Combining N-representability conditions on a budget: 7 electrons in 6 orbitals of SiC⁻ at 1.95 Å

SiC⁻, with its nuclei 1.95 Å apart along z. We keep 7 electrons in 6 localized ROHF/cc-pVDZ orbitals of the doublet, and freeze the other 14. Filled in the mean field: 1 = s(Si), 2 = πx(Si–C), 3 = πy(Si–C). Half filled: 4 = σ(Si–C). Empty: 5 = πx*(Si–C), 6 = πy*(Si–C).

H = Σ h_pq E_pq + ½ Σ (pq|rs)(E_pq E_rs − δ_qr E_ps), where E_pq = a_p†a_q + b_p†b_q, and a and b annihilate up and down electrons. Our bounds are for this finite model, defined by these rounded integrals, with h_pq = h_qp, (pq|rs) = (qp|rs) = (rs|pq) and all others zero. All energies are in millihartree.
h11 = −1978, h22 = −1858, h33 = −1858, h44 = −2008, h55 = −1787, h66 = −1787, h14 = −152, h25 = 144, h36 = 144
(11|11) = 405, (11|22) = 277, (11|33) = 277, (11|44) = 253, (11|55) = 300, (11|66) = 300, (22|22) = 339, (22|33) = 311, (22|44) = 345, (22|55) = 347, (22|66) = 321, (33|33) = 339, (33|44) = 345, (33|55) = 321, (33|66) = 347, (44|44) = 478, (44|55) = 370, (44|66) = 370, (55|55) = 376, (55|66) = 345, (66|66) = 376
(12|12) = 31, (13|13) = 31, (14|14) = 34, (15|15) = 43, (16|16) = 43, (23|23) = 14, (24|24) = 16, (25|25) = 112, (26|26) = 11, (34|34) = 16, (35|35) = 11, (36|36) = 112, (45|45) = 19, (46|46) = 19, (56|56) = 16
(11|14) = −32, (11|25) = 64, (11|36) = 64, (22|14) = 33, (22|25) = −49, (22|36) = −45, (33|14) = 33, (33|25) = −45, (33|36) = −49, (44|14) = 62, (44|25) = −106, (44|36) = −106, (55|14) = 27, (55|25) = −57, (55|36) = −52, (66|14) = 27, (66|25) = −52, (66|36) = −57
(12|15) = 35, (12|24) = 4, (12|45) = −5, (13|16) = 35, (13|34) = 4, (13|46) = −5, (14|25) = −38, (14|36) = −38, (15|24) = −3, (15|45) = −2, (16|34) = −3, (16|46) = −2, (23|26) = −2, (23|35) = −2, (23|56) = 13, (24|45) = −10, (25|36) = 91, (26|35) = 11, (26|56) = −2, (34|46) = −10, (35|56) = −2

What is the best lower bound on the energy E of the lowest doublet that we can find, if the conditions that we add to P, Q and G may cost 600 in all? The variational 2-RDM (two-electron reduced density matrix) lower bound, or bootstrap, is a semidefinite program. Its unknowns are the one- and two-body moments (expectation values), and it minimizes ⟨H⟩ under conditions that the true state meets. The moments that it finds, the minimizer, need not be those of any state. They can be taken real, and averaged over spin rotations and the changes of orbitals' signs that leave H unchanged. For an open shell, averaging over rotations makes the program smaller but the bound weaker. We start with the sum rules ⟨N⟩ = 7, ⟨E_pq N⟩ = 7⟨E_pq⟩ and ⟨S²⟩ = ¾, and with ⟨O†O⟩ ≥ 0 for every O that removes two electrons (the P condition), adds two (Q) or moves one (G).

For orbital 1, say, α1 = a1†a1, β1 = b1†b1, α1′ = 1 − α1, n1 = E11, m1 = 2 − n1, q1 = n1 − 1, S1 is its spin, and z1, s1 and d1 project on zero, single and double occupation. A configuration lists the number of electrons in each orbital. The upper bound comes from a truncated configuration-interaction (CI) trial state, here CI in the configurations 222100, 202120, 220102, 211111, 212110, 221101, 200122, 112210, 121201, 122200, 022120 and 022102, at −7275.792. Its main configurations, with their weights rounded down, are 222100 84.7%, 202120 4.1%, 220102 4.1%, 211111 3.7%, 200122 0.84%, 212110 0.78%. We build several such states with the help of full CI, which is affordable here, and pick one with a small error. Full CI also guides the search, by showing how much is left to gain. Numbers are computed in floating point unless they are called proved. Proved bounds are rounded outwards. Unproved energies and gains can be off by 1 in their last digit, as we round them so that they add up. Working uses the printed numbers, an expectation value given without working uses the unrounded moments, and a 0 may be a small number rounded.

P, Q and G give −7291.708, which leaves a gap of 15.916. We show a few of the moments, rounded, in units of 10⁻³. We mostly pick ones that differ a lot from the trial state's, or that a test below depends on.
moment | meaning | trial state | minimizer
d5 | πx*(Si–C) doubly occupied | 51 | 66
q4 | excess electrons in σ(Si–C) | 5 | 179
s4 | σ(Si–C) singly occupied | 995 | 813
m3n6 | holes in πy(Si–C) times electrons in πy*(Si–C) | 248 | 293
m3q4 | holes in πy(Si–C) times excess electrons in σ(Si–C) | 2 | 63
S3·S5 | spin correlation of πy(Si–C) and πx*(Si–C) | 9 | 18
E52E63 | electrons from πx(Si–C) to πx*(Si–C) and from πy(Si–C) to πy*(Si–C) | −312 | −409
Against the trial state, the minimizer changes the terms of H that move no electrons by +15.49. Among the others, it saves most on moving two electrons from πx(Si–C) and πy(Si–C) to πx*(Si–C) and πy*(Si–C) (−17.09), then an electron from πx(Si–C) to πx*(Si–C) (−5.79), then an electron from πy(Si–C) to πy*(Si–C) (−5.79).

Erdahl's T1 condition is ⟨O†O + OO†⟩ ≥ 0 for any sum O of products of three annihilators. The three-body terms cancel. T2 is like T1, but for products of a creator followed by two annihilators. The negative eigenvalues of the whole T1 matrix, over spin orbitals, add up to −511 in those units, with most weight on products of the orbitals 245 (12%), 346 (12%), 235 (12%) and 236 (12%). Those of T2 add up to −1466, led by 5†36 (9%), 6†25 (9%), 5†25 (8%) and 6†36 (8%).

To find the numbered tests, we scan thousands of simple inequalities at the minimizer, and pick a few that it breaks, favouring short ones with a large estimated gain.

(1) X = q4 + n6 − m3, the electrons in πy(Si–C), σ(Si–C) and πy*(Si–C) less 3, takes integer values, so X² ≥ X.
⟨X⟩ = ⟨q4 + n6 − m3⟩ = 179 + 165 − 244 = 100
⟨X²⟩ = ⟨1 + m3 + n6 + 2 z3 − s4 + 2 d6 − 2 m3q4 − 2 m3n6 + 2 q4n6⟩ = 1000 + 244 + 165 + 2(51) − 813 + 2(66) − 2(63) − 2(293) + 2(−26) = 66
⟨½X(X − 1)⟩ = ½(66) − ½(100) = −17, which is impossible. The trial state gives 1.

(2) An odd number of electrons in s(Si) and σ(Si–C) leaves a net spin. With Y = m1 + 2 m3 − q4 − 2 n6 and T = S1 + S4, Y + 2Tz is odd, so its square is at least 1, and averaging over rotations gives 3Y² + 4T² ≥ 3.
⟨Y²⟩ = ⟨1 + m1 + 4 m3 + 4 n6 + 2 z1 + 8 z3 − s4 + 8 d6 + 4 m1m3 − 2 m1q4 − 4 m1n6 − 4 m3q4 − 8 m3n6 + 4 q4n6⟩ = 1000 + 22 + 4(244) + 4(165) + 2(10) + 8(51) − 813 + 8(66) + 4(11) − 2(9) − 4(27) − 4(63) − 8(293) + 4(−26) = 19
⟨T²⟩ = ⟨¾ s1 + ¾ s4 + 2 S1·S4⟩ = ¾(2) + ¾(813) + 2(−6) ≈ 599
⟨3Y² + 4T² − 3⟩ = 3(19) + 4(599) − 3000 = −547, which is impossible. The trial state gives 25.1.

(3) W = S5·S6 − 3 S3·S5 vanishes unless πx*(Si–C) has an unpaired electron. If only orbital 6 has one too, W ≥ −¾, and if only 3 has, W ≥ −¾. If both have, W is −½ in the quartet and ½ ± ½√13 in the doublets. So, rounding down, W ≥ −(11/8) s5.
⟨(11/8) s5 + S5·S6 − 3 S3·S5⟩ = (11/8)(34) + (−24) − 3(18) ≈ −31, which is impossible. The trial state gives 16.

(4) An odd number of electrons in s(Si) and σ(Si–C) leaves a net spin. With Y = m1 + 2 m3 − q4 − 2 n6 and T = S1 − S4, Y + 2Tz is odd, so 3Y² + 4T² ≥ 3.
⟨Y²⟩ = ⟨1 + m1 + 4 m3 + 4 n6 + 2 z1 + 8 z3 − s4 + 8 d6 + 4 m1m3 − 2 m1q4 − 4 m1n6 − 4 m3q4 − 8 m3n6 + 4 q4n6⟩ = 1000 + 22 + 4(244) + 4(165) + 2(10) + 8(51) − 813 + 8(66) + 4(11) − 2(9) − 4(27) − 4(63) − 8(293) + 4(−26) = 19
⟨T²⟩ = ⟨¾ s1 + ¾ s4 − 2 S1·S4⟩ = ¾(2) + ¾(813) − 2(−6) ≈ 623
⟨3Y² + 4T² − 3⟩ = 3(19) + 4(623) − 3000 = −451, which is impossible. The trial state gives 25.1.

T2′ extends T2 by letting each of its two squares add its own single annihilators, on any of the same orbitals, to O. Braces limit O to some orbitals. Three sets in braces give the orbitals for each of O's three factors. Doublet or quartet limits O to that spin. We can ask that a few orbitals have a positive reduced density matrix, with only the electron numbers and spins that the other orbitals can complete. Its higher moments are new unknowns, shared with any other condition on those orbitals.
A condition's cost is its number of Lagrange multipliers: one for an equation or inequality, and r(r + 1)/2 for each spin block with r rows, which makes 2034 for P, Q and G. Its least eigenvalue is that of its matrix at the current minimizer, in the moments' units, with a row for each distinct product of operators. Its gain is the rise in the bound when we add it and solve again. A density matrix has a row for each allowed state. Higher moments are chosen to make the least eigenvalue as large as possible, even where kept conditions share them.
These are the candidates, each tried on its own. Some come from the tests. The others are of types drawn at random, with any orbitals picked from many choices for a large estimated gain, at this minimizer or at the one with another candidate added.
condition | cost | least eigenvalue | gain
(a) T1 on {3,4,6} | 37 | −31 | 1.520
(b) quartet T2 on {5,6}†{2,5,6}{3,5,6} | 78 | −17 | 2.148
(c) T2′ on {3,5} | 81 | −12 | 0.088
(d) density matrix of {3,5,6} | 104 | −1.6 | 1.061
(e) density matrix of {3,4,6} | 104 | −2.5 | 1.682
(f) density matrix of {1,4,5} | 104 | −0.63 | 0.143
(g) density matrices of {2,4,5} and {2,5,6} | 208 | −2.5 | 2.958
(h) T1 on {1,2,4,5} | 220 | −32 | 1.808

Do the gains add? We try some pairs.
conditions | cost | sum of their gains | gain together
(a) and (c) | 118 | 1.608 | 1.613
(a) and (f) | 141 | 1.663 | 1.993
(a) and (g) | 245 | 4.478 | 4.458
(b) and (c) | 159 | 2.236 | 2.234
(b) and (f) | 182 | 2.291 | 2.288
(b) and (g) | 286 | 5.106 | 3.300
(c) and (d) | 185 | 1.149 | 1.061
(d) and (e) | 208 | 2.743 | 2.958
(d) and (g) | 312 | 4.019 | 3.205
(d) and (h) | 324 | 2.869 | 2.367
(e) and (f) | 208 | 1.825 | 2.112
(f) and (g) | 312 | 3.101 | 3.105
Of these pairs, (b) and (g) overlap most, by 1.806. (a) and (f) help each other most, by 0.330.

These are all the combinations that fit the budget and leave no room for another candidate.
conditions | cost | sum of their gains | gain together
(a), (b), (c), (d), (e) and (f) | 508 | 6.642 | 3.426
(a), (b), (c), (d) and (g) | 508 | 7.775 | 4.660
(a), (b), (c), (d) and (h) | 520 | 6.625 | 4.484
(a), (b), (c), (e) and (g) | 508 | 8.396 | 4.560
(a), (b), (c), (e) and (h) | 520 | 7.246 | 4.410
(a), (b), (c), (f) and (g) | 508 | 6.857 | 4.655
(a), (b), (c), (f) and (h) | 520 | 5.707 | 4.454
(a), (b), (d), (e) and (g) | 531 | 9.369 | 4.735
(a), (b), (d), (e) and (h) | 543 | 8.219 | 4.660
(a), (b), (d), (f) and (g) | 531 | 7.830 | 4.841
(a), (b), (d), (f) and (h) | 543 | 6.680 | 4.661
(a), (b), (e), (f) and (g) | 531 | 8.451 | 4.726
(a), (b), (e), (f) and (h) | 543 | 7.301 | 4.481
(a), (b), (g) and (h) | 543 | 8.434 | 4.550
(a), (c), (d), (e) and (g) | 534 | 7.309 | 4.735
(a), (c), (d), (e) and (h) | 546 | 6.159 | 4.647
(a), (c), (d), (f) and (g) | 534 | 5.770 | 4.841
(a), (c), (d), (f) and (h) | 546 | 4.620 | 4.641
(a), (c), (e), (f) and (g) | 534 | 6.391 | 4.727
(a), (c), (e), (f) and (h) | 546 | 5.241 | 4.431
(a), (c), (g) and (h) | 546 | 6.374 | 4.582
(a), (d), (e), (f) and (g) | 557 | 7.364 | 4.917
(a), (d), (e), (f) and (h) | 569 | 6.214 | 4.826
(a), (d), (g) and (h) | 569 | 7.347 | 4.720
(a), (e), (g) and (h) | 569 | 7.968 | 4.672
(a), (f), (g) and (h) | 569 | 6.429 | 4.721
(b), (c), (d), (e) and (g) | 575 | 7.937 | 4.735
(b), (c), (d), (e) and (h) | 587 | 6.787 | 4.660
(b), (c), (d), (f) and (g) | 575 | 6.398 | 3.577
(b), (c), (d), (f) and (h) | 587 | 5.248 | 3.362
(b), (c), (e), (f) and (g) | 575 | 7.019 | 4.727
(b), (c), (e), (f) and (h) | 587 | 5.869 | 4.567
(b), (c), (g) and (h) | 587 | 7.002 | 3.426
(b), (d), (e), (f) and (g) | 598 | 7.992 | 4.917
We keep (a), (d), (e), (f) and (g). Adding up the separate gains would have chosen (a), (b), (d), (e) and (g), and lost 0.182.

The gap is now 10.999. What is still wrong with the minimizer? The unit is now 10⁻⁴.
moment | meaning | trial state | minimizer
s4 | σ(Si–C) singly occupied | 9951 | 9777
z1 | s(Si) empty | 21 | 86
S1·S6 | spin correlation of s(Si) and πy*(Si–C) | 4 | 19
S2·S3 | spin correlation of πx(Si–C) and πy(Si–C) | −222 | −361
E52E63 | electrons from πx(Si–C) to πx*(Si–C) and from πy(Si–C) to πy*(Si–C) | −3120 | −3841
Against the trial state, the minimizer changes the terms of H that move no electrons by +14.38. Among the others, it saves most on moving two electrons from πx(Si–C) and πy(Si–C) to πx*(Si–C) and πy*(Si–C) (−13.35), then two electrons from s(Si) and πy(Si–C) to σ(Si–C) and πy*(Si–C) (−4.70), then two electrons from s(Si) and πx(Si–C) to σ(Si–C) and πx*(Si–C) (−4.06).

The negative eigenvalues of T1 add up to −809, led by 156 (11%), 336 (7%), 225 (7%) and 366 (6%). Those of T2 add up to −4915, led by 1†16 (5%), 1†13 (4%), 1†15 (4%) and 1†14 (4%).

(5) The spin of πy*(Si–C) can couple to s(Si) only while that holds one electron, and S1·S6 is −¾ in a singlet and ¼ in a triplet. So S1·S6 ≤ ¼ s1.
⟨¼ s1 − S1·S6⟩ = ¼(61) − 19 = −3.75, which is impossible. The trial state gives 8.5.

(6) This tests the amplitude for moving two electrons from πy(Si–C) and σ(Si–C) to s(Si) and πy*(Si–C) with the T2 operators u = b1†a1a3, v = b4†a1a6 and w = b1†a4a6, writing (u,v) for ⟨u†v + vu†⟩.
(u,u) = ⟨α1β1′α3 + α1′β1α3′⟩ = ⟨½ m1 − z1 + ⅔ S1·S3⟩ = ½(234) − 86 + ⅔(−22) ≈ 16.3
(v,v) = ⟨α1β4′α6 + α1′β4α6′⟩ = ⟨¼ m1 + ¼ n6 + ¼ m1q4 − ¼ m1n6 − ¼ q4n6 + ⅓ S1·S4 + ⅓ S1·S6 + ⅓ S4·S6⟩ = ¼(234) + ¼(1730) + ¼(154) − ¼(243) − ¼(106) + ⅓(0) + ⅓(19) + ⅓(−39) ≈ 436
(w,w) = ⟨β1′α4α6 + β1α4′α6′⟩ = ⟨½ − ¼ m1 − ½ q4 − ¼ n6 + ¼ m1q4 + ¼ m1n6 + ¼ q4n6 + ⅓ S1·S4 + ⅓ S1·S6 + ⅓ S4·S6⟩ = 5000 − ¼(234) − ½(198) − ¼(1730) + ¼(154) + ¼(243) + ¼(106) + ⅓(0) + ⅓(19) + ⅓(−39) ≈ 4529
(u,v) = ⟨−a6†b1†b4a3⟩ = ⟨−⅙ E13E64 − ⅓ E63E14⟩ = −⅙(225) − ⅓(−455) ≈ 114
(u,w) = ⟨a4†a6†a3a1⟩ = ⟨⅙ E41E63 − ⅙ E61E43⟩ = ⅙(1167) − ⅙(−253) ≈ 237
(v,w) = ⟨−a4†b4†b1a1⟩ = ⟨−½ E41²⟩ = −½(−19) = 9.5
For O = 20u − 5v − w, (O,O) = 400(16.3) + 25(436) + 4529 − 200(114) − 40(237) + 10(9.5) = −10236, which is impossible. The trial state gives 7449.

Leaving out each addition in turn would lose 0.000, 0.191, 0.076, 0.182 and 1.787. So T1 on {3,4,6} could now be dropped. For comparison, P, Q and G would leave 9.766 with all of T1 at a cost of 2695, or 5.094 with all of T2′ at a cost of 30201.

For the member of the multiplet with Sz = S, which S₊ annihilates, instead of the average over rotations, P, Q and G alone would cost 5772 and leave an energy gap of 10.193.

For the conditions that we kept, the Lagrange multipliers write H as a constant plus terms with nonnegative expectation values (a sum-of-squares certificate, too long to print). Rounding them and the trial state, checking in exact arithmetic and rounding the result outwards proves −7286.792 ≤ E ≤ −7275.792.
Evaluating the certificate in the trial state shows where the remaining gap is, rounded so as to add up: 0.651 in P, 2.070 in Q, 6.354 in G, 0.371 in the density matrix of {3,5,6}, 0.517 in the density matrix of {3,4,6}, 0.169 in the density matrix of {1,4,5} and 0.867 in the density matrices of {2,4,5} and {2,5,6}. The other condition has under 0.001. Full CI gives −7279.032, so 3.240 of the gap is the trial state's own error.